Conditions for an energy difference from 2-RDM bounds: 4 electrons in 4 orbitals of adenine with its C4–H13 bond stretched to 1.60 Å

Adenine (C₅H₅N₅, SMILES Nc1ncnc2[nH]cnc12, with its heavy atoms numbered from the left), with its C4–H13 bond stretched from 1.08 to 1.60 Å. Bond lengths in Å: N3–C4, C4–N5 1.32; N5–C6 1.33. We keep 4 electrons in 4 localized RHF/6-31G orbitals, and freeze the other 66. Filled in the mean field: 1 = π(C4–N5–C6), 2 = σ(C4–H13). Empty: 3 = σ*(C4–H13), 4 = π*(N3–C4–N5).

H = Σ h_pq E_pq + ½ Σ (pq|rs)(E_pq E_rs − δ_qr E_ps), where E_pq = a_p†a_q + b_p†b_q, and a and b annihilate up and down electrons. Our bounds are for this finite model, defined by these rounded integrals, with h_pq = h_qp, (pq|rs) = (qp|rs) = (rs|pq) and all others zero. All energies are in millihartree.
h11 = −1522, h22 = −1640, h33 = −1218, h44 = −1166, h14 = 41, h23 = −150
(11|11) = 483, (11|22) = 280, (11|33) = 285, (11|44) = 395, (22|22) = 558, (22|33) = 543, (22|44) = 369, (33|33) = 566, (33|44) = 376, (44|44) = 474
(12|12) = 7, (13|13) = 5, (14|14) = 90, (23|23) = 165, (24|24) = 24, (34|34) = 20
(11|14) = 72, (11|23) = 67, (22|14) = −62, (22|23) = 22, (33|14) = −61, (33|23) = 5, (44|14) = −33, (44|23) = 112
(12|13) = 5, (12|24) = −12, (12|34) = −10, (13|24) = −10, (13|34) = −9, (14|23) = −30, (24|34) = 21

Let Δ be the energy of the lowest doublet with 5 electrons less that of the lowest singlet with 4, which is the energy of attaching an electron within these orbitals. The difference of two lower bounds only estimates Δ. A rigorous window takes each lower bound against the other state's upper bound, so its width is the sum of the two gaps. Which conditions narrow it? The variational 2-RDM (two-electron reduced density matrix) lower bound, or bootstrap, is a semidefinite program. Its unknowns are the one- and two-body moments (expectation values), and it minimizes ⟨H⟩ under conditions that the true state meets. The moments that it finds, the minimizer, need not be those of any state. They can be taken real, and averaged over spin rotations and the changes of orbitals' signs that leave H unchanged. For an open shell, averaging over rotations makes the program smaller but the bound weaker. We start with the sum rules ⟨N⟩ = 4, ⟨E_pq N⟩ = 4⟨E_pq⟩ and ⟨S²⟩ = 0 for the singlet, or ⟨N⟩ = 5, ⟨E_pq N⟩ = 5⟨E_pq⟩ and ⟨S²⟩ = ¾ for the doublet, and with ⟨O†O⟩ ≥ 0 for every O that removes two electrons (the P condition), adds two (Q) or moves one (G). At each step we try further conditions, going on to larger ones, up to a limit, if none gains much. We shortlist them by their results, and from that list keep for both states the cheapest that narrows the window at least nine tenths as much as the best. Where a cost differs between the states we give the larger.

For orbital 1, say, α1 = a1†a1, β1 = b1†b1, α1′ = 1 − α1, n1 = E11, m1 = 2 − n1, q1 = n1 − 1, S1 is its spin, and z1, s1 and d1 project on zero, single and double occupation. Numbers are computed in floating point unless they are called proved. Proved bounds are rounded outwards. Unproved energies and gains can be off by 1 in their last digit, as we round them so that they add up. Working uses the printed numbers, an expectation value given without working uses the unrounded moments, and a 0 may be a small number rounded.

The upper bounds come from trial states. Their main configurations are given as the number of electrons in each orbital, with their weights rounded down.
With 4 electrons, the lowest singlet eigenvector is at −4217.768, with 2200 95.6%, 2020 3.1%, 0202 0.79%, 1111 0.22%, 1201 0.10%, 0022 0.02%.
With 5 electrons, the lowest doublet eigenvector is at −3986.526, with 2201 93.4%, 2111 4.1%, 2021 2.1%, 1202 0.19%, 1112 0.05%, 1022 0.02%.
They put Δ at 231.242.

Step 1. P, Q and G leave gaps of 1.418 and 2.182. So the difference of the two lower bounds has an error of −0.764, and the window on Δ has width 3.600.

We look at the singlet. We show a few of the moments, rounded, in units of 10⁻⁴. We mostly pick ones that differ a lot from the trial state's, or that a test below depends on.
moment | meaning | trial state | minimizer
z2 | σ(C4–H13) empty | 317 | 328
m1m2 | holes in π(C4–N5–C6) times holes in σ(C4–H13) | 36 | 115
m1n3 | holes in π(C4–N5–C6) times electrons in σ*(C4–H13) | 36 | 111
n3n4 | electrons in σ*(C4–H13) times electrons in π*(N3–C4–N5) | 36 | 115
S2·S4 | spin correlation of σ(C4–H13) and π*(N3–C4–N5) | 4 | 7
E41² | a pair from π(C4–N5–C6) to π*(N3–C4–N5) | −1806 | −1940
E31E42 | electrons from π(C4–N5–C6) to σ*(C4–H13) and from σ(C4–H13) to π*(N3–C4–N5) | 224 | 378
Against the trial state, the minimizer changes the terms of H that move no electrons by +1.86. Among the others, it saves most on moving a pair from π(C4–N5–C6) to π*(N3–C4–N5) (−1.21), then two electrons from π(C4–N5–C6) and σ(C4–H13) to σ*(C4–H13) and π*(N3–C4–N5) (−0.86), then a pair from σ(C4–H13) to σ*(C4–H13) (−0.67).
With K = n3 + n4 electrons excited, ⟨K(K − 1)⟩/⟨K⟩ would be 1 for double excitations alone. It is 1.02 in the trial state and 1.22 in the minimizer, whose excitations come in larger bunches.

To find the numbered tests, we scan thousands of simple inequalities at the minimizer, and pick a few that it breaks, favouring short ones with a large estimated gain.

(1) The spin of π*(N3–C4–N5) can couple to σ(C4–H13) only while that holds one electron, and S2·S4 is −¾ in a singlet and ¼ in a triplet. So S2·S4 ≤ ¼ s2.
⟨¼ s2 − S2·S4⟩ = ¼(12) − 7 = −4, which is impossible. The trial state gives 1.7.

We look at the doublet.
moment | meaning | trial state | minimizer
q4 | excess electrons in π*(N3–C4–N5) | 26 | −32
z2 | σ(C4–H13) empty | 216 | 229
m1q4 | holes in π(C4–N5–C6) times excess electrons in π*(N3–C4–N5) | 26 | 54
S2·S4 | spin correlation of σ(C4–H13) and π*(N3–C4–N5) | 100 | 177
E41E32 | electrons from π(C4–N5–C6) to π*(N3–C4–N5) and from σ(C4–H13) to σ*(C4–H13) | 243 | 732
Against the trial state, the minimizer changes the terms of H that move no electrons by +2.29. Among the others, it saves most on moving two electrons from π(C4–N5–C6) and σ(C4–H13) to σ*(C4–H13) and π*(N3–C4–N5) (−2.65), then an electron from σ(C4–H13) to σ*(C4–H13) (−1.22).

(2) X = m1 − q4, or 3 less the electrons in π(C4–N5–C6) and π*(N3–C4–N5), takes integer values, so X² ≥ X.
⟨X⟩ = ⟨m1 − q4⟩ = 59 − (−32) = 91
⟨X²⟩ = ⟨1 + m1 + 2 z1 − s4 − 2 m1q4⟩ = 10000 + 59 + 2(1) − 9933 − 2(54) = 20
⟨½X(X − 1)⟩ = ½(20) − ½(91) = −35.5, which is impossible. The trial state gives 1.8.

(3) W = S2·S3 − S2·S4 vanishes unless σ(C4–H13) has an unpaired electron. If only orbital 3 has one too, W ≥ −¾, and if only 4 has, W ≥ −¼. If both have, W is 0 in the quartet and ±½√3 in the doublets. So, rounding down, W ≥ −⅞ s2.
⟨⅞ s2 + S2·S3 − S2·S4⟩ = ⅞(411) + (−258) − 177 ≈ −75, which is impossible. The trial state gives 25. Mixing in 75/100 ≈ 75% of the trial state would repair it, so alone it can close at most that much of the gap.

Erdahl's T1 condition is ⟨O†O + OO†⟩ ≥ 0 for any sum O of products of three annihilators. The three-body terms cancel. T2 is like T1, but for products of a creator followed by two annihilators. Braces limit O to some orbitals. Three sets in braces give the orbitals for each of O's three factors. Doublet or quartet limits O to that spin. We can ask that a few orbitals have a positive reduced density matrix, with only the electron numbers and spins that the other orbitals can complete. Its higher moments are new unknowns, shared with any other condition on those orbitals.
A condition's cost is its number of Lagrange multipliers: one for an equation or inequality, and r(r + 1)/2 for each spin block with r rows, which makes 424 for P, Q and G. Its gain is the rise in the bound when we add it and solve again.
To search for good orbitals for a type of condition, we estimate the gains of many choices for one state, solve with up to three of the most promising, and list the best for that state. Other candidates may just take the orbitals of a numbered test. In all we solve with 15 conditions, and list 10.
condition | cost | singlet's gain | doublet's gain | error | width
(3) alone | 1 | 0.034 | 0.255 | −0.543 | 3.311
(2) alone | 1 | 0.012 | 0.510 | −0.266 | 3.078
quartet T2 on {1,2} | 3 | 0.000 | 0.000 | −0.764 | 3.600
quartet T1 | 10 | 0.000 | 0.000 | −0.764 | 3.600
density matrix of {2,4} | 15 | 0.072 | 0.287 | −0.549 | 3.241
density matrix of {1,4} | 15 | 0.015 | 0.510 | −0.269 | 3.075
(3) for every choice of orbitals | 24 | 0.051 | 0.255 | −0.560 | 3.294
T1 on {2,3,4} | 37 | 0.523 | 1.543 | +0.256 | 1.534
T1 on {4}{1,2,3}{1,2,3,4} | 84 | 0.985 | 1.746 | −0.003 | 0.869
doublet T1 on {1,4}{3,4}{1,2,4} | 91 | 1.046 | 0.918 | −0.892 | 1.636
We keep T1 on {4}{1,2,3}{1,2,3,4}, and the gaps become 0.433 and 0.436.

Step 2. The doublet has the larger gap.
moment | meaning | trial state | minimizer
m1 | holes in π(C4–N5–C6) | 29 | 47
m1m2 | holes in π(C4–N5–C6) times holes in σ(C4–H13) | 10 | 30
m1n3 | holes in π(C4–N5–C6) times electrons in σ*(C4–H13) | 14 | 35
m2n3 | holes in σ(C4–H13) times electrons in σ*(C4–H13) | 1286 | 1298
E41E32 | electrons from π(C4–N5–C6) to π*(N3–C4–N5) and from σ(C4–H13) to σ*(C4–H13) | 243 | 353

The negative eigenvalues of the whole T1 matrix, over spin orbitals, add up to −49 in those units, with most weight on products of the orbitals 234 (36%), 233 (23%), 123 (12%) and 144 (11%). Those of T2 add up to −212, led by 2†24 (18%), 4†23 (15%), 3†34 (12%) and 2†23 (9%).

(4) X = m1 + n3 − m2 − q4 takes integer values, so X² ≥ X.
⟨X⟩ = ⟨m1 + n3 − m2 − q4⟩ = 47 + 870 − 848 − 25 = 44
⟨X²⟩ = ⟨1 + m1 + m2 + n3 + 2 z1 + 2 z2 + 2 d3 − s4 − 2 m1m2 + 2 m1n3 − 2 m1q4 − 2 m2n3 + 2 m2q4 − 2 n3q4⟩ = 10000 + 47 + 848 + 870 + 2(1) + 2(217) + 2(222) − 9962 − 2(30) + 2(35) − 2(42) − 2(1298) + 2(14) − 2(19) = 3
⟨½X(X − 1)⟩ = ½(3) − ½(44) = −20.5, which is impossible. The trial state gives 10.8. So alone it can close at most 20.5/31.3 ≈ 65% of the gap.

(5) This tests a diagonal element of T1 on σ(C4–H13) and σ*(C4–H13), with u = a2a3b3, writing (u,v) for ⟨u†v + vu†⟩.
(u,u) = ⟨α2α3β3 + α2′α3′β3′⟩ = ⟨α2′ − α2′α3 − α2′β3 + α3β3⟩ = 424 − 407 − 242 + 222 = −3, which is impossible. The trial state gives 1.8. So alone it can close at most 3/4.8 ≈ 62% of the gap.

We solve with 13 conditions, and list 9.
condition | cost | singlet's gain | doublet's gain | error | width
(4) alone | 1 | 0.000 | 0.041 | +0.038 | 0.828
(5) alone | 1 | 0.000 | 0.015 | +0.012 | 0.854
(4) for every choice of orbitals | 6 | 0.000 | 0.041 | +0.038 | 0.828
density matrix of {2,3} | 15 | 0.045 | 0.179 | +0.131 | 0.645
T1 on {2,3}{3,4}{3,4} | 22 | 0.121 | 0.017 | −0.107 | 0.731
T1 on {1,2,4} | 37 | 0.170 | 0.000 | −0.173 | 0.699
T1 on {1,2,3} | 37 | 0.075 | 0.026 | −0.052 | 0.768
quartet T2 on {2,3,4} | 45 | 0.169 | 0.021 | −0.151 | 0.679
doublet T1 on {2}{1,3,4}{1,2,3,4} | 78 | 0.176 | 0.115 | −0.064 | 0.578
We keep doublet T1 on {2}{1,3,4}{1,2,3,4}, and the gaps become 0.257 and 0.321. The window is narrower, but the two errors cancel less well than before.

Step 3. The doublet has the larger gap.
moment | meaning | trial state | minimizer
m1 | holes in π(C4–N5–C6) | 29 | 37
q4 | excess electrons in π*(N3–C4–N5) | 26 | 19
m1m2 | holes in π(C4–N5–C6) times holes in σ(C4–H13) | 10 | 21
m2n3 | holes in σ(C4–H13) times electrons in σ*(C4–H13) | 1286 | 1302
E41E32 | electrons from π(C4–N5–C6) to π*(N3–C4–N5) and from σ(C4–H13) to σ*(C4–H13) | 243 | 341

(6) X = β1′ + α3 + β3 − α2′ − β2′ takes integer values, so X(X − 1) ≥ 0.
⟨½X(X − 1)⟩ = ⟨α2′ + β2′ − β1′α2′ − β1′β2′ + β1′α3 + β1′β3 + α2′β2′ − α2′α3 − β2′α3 − α2′β3 − β2′β3 + α3β3⟩ = 427 + 427 − 8 − 3 + 7 + 6 + 216 − 407 − 244 − 244 − 407 + 226 = −4, which is impossible. The trial state gives 3.9. So alone it can close at most 4/7.9 ≈ 51% of the gap.

We solve with 13 conditions, and list 7.
condition | cost | singlet's gain | doublet's gain | error | width
(6) alone | 1 | 0.000 | 0.020 | −0.044 | 0.558
quartet T2 on {1,2} | 3 | 0.000 | 0.000 | −0.064 | 0.578
T1 on {1,2} | 3 | 0.000 | 0.000 | −0.064 | 0.578
quartet T1 | 10 | 0.000 | 0.000 | −0.064 | 0.578
T2 on {1,4}†{3}{2,3} | 24 | 0.000 | 0.041 | −0.023 | 0.537
T1 on {2,3,4} | 37 | 0.019 | 0.000 | −0.083 | 0.559
density matrix of {1,2,3} | 78 | 0.025 | 0.157 | +0.068 | 0.396
We keep the density matrix of {1,2,3}, and the gaps become 0.232 and 0.164.

T2′ extends T2 by letting each of its two squares add its own single annihilators, on any of the same orbitals, to O.
For comparison, P, Q and G would leave 0.067 and 0.152 with all of T1 at a cost of 220, or 0.003 and 0.001 with all of T2′ at a cost of 2928.

For the member of the multiplet with Sz = S, which S₊ annihilates, instead of the average over rotations, P, Q and G alone would cost 1156 and leave an energy gap of 0.009 for the doublet.

For the conditions that we kept, the Lagrange multipliers write H as a constant plus terms with nonnegative expectation values (a sum-of-squares certificate, too long to print). Rounding them and the trial states, checking in exact arithmetic and rounding the result outwards proves −4218.000 ≤ E(singlet) ≤ −4217.767 and −3986.690 ≤ E(doublet) ≤ −3986.525.
So 231.077 ≤ Δ ≤ 231.475.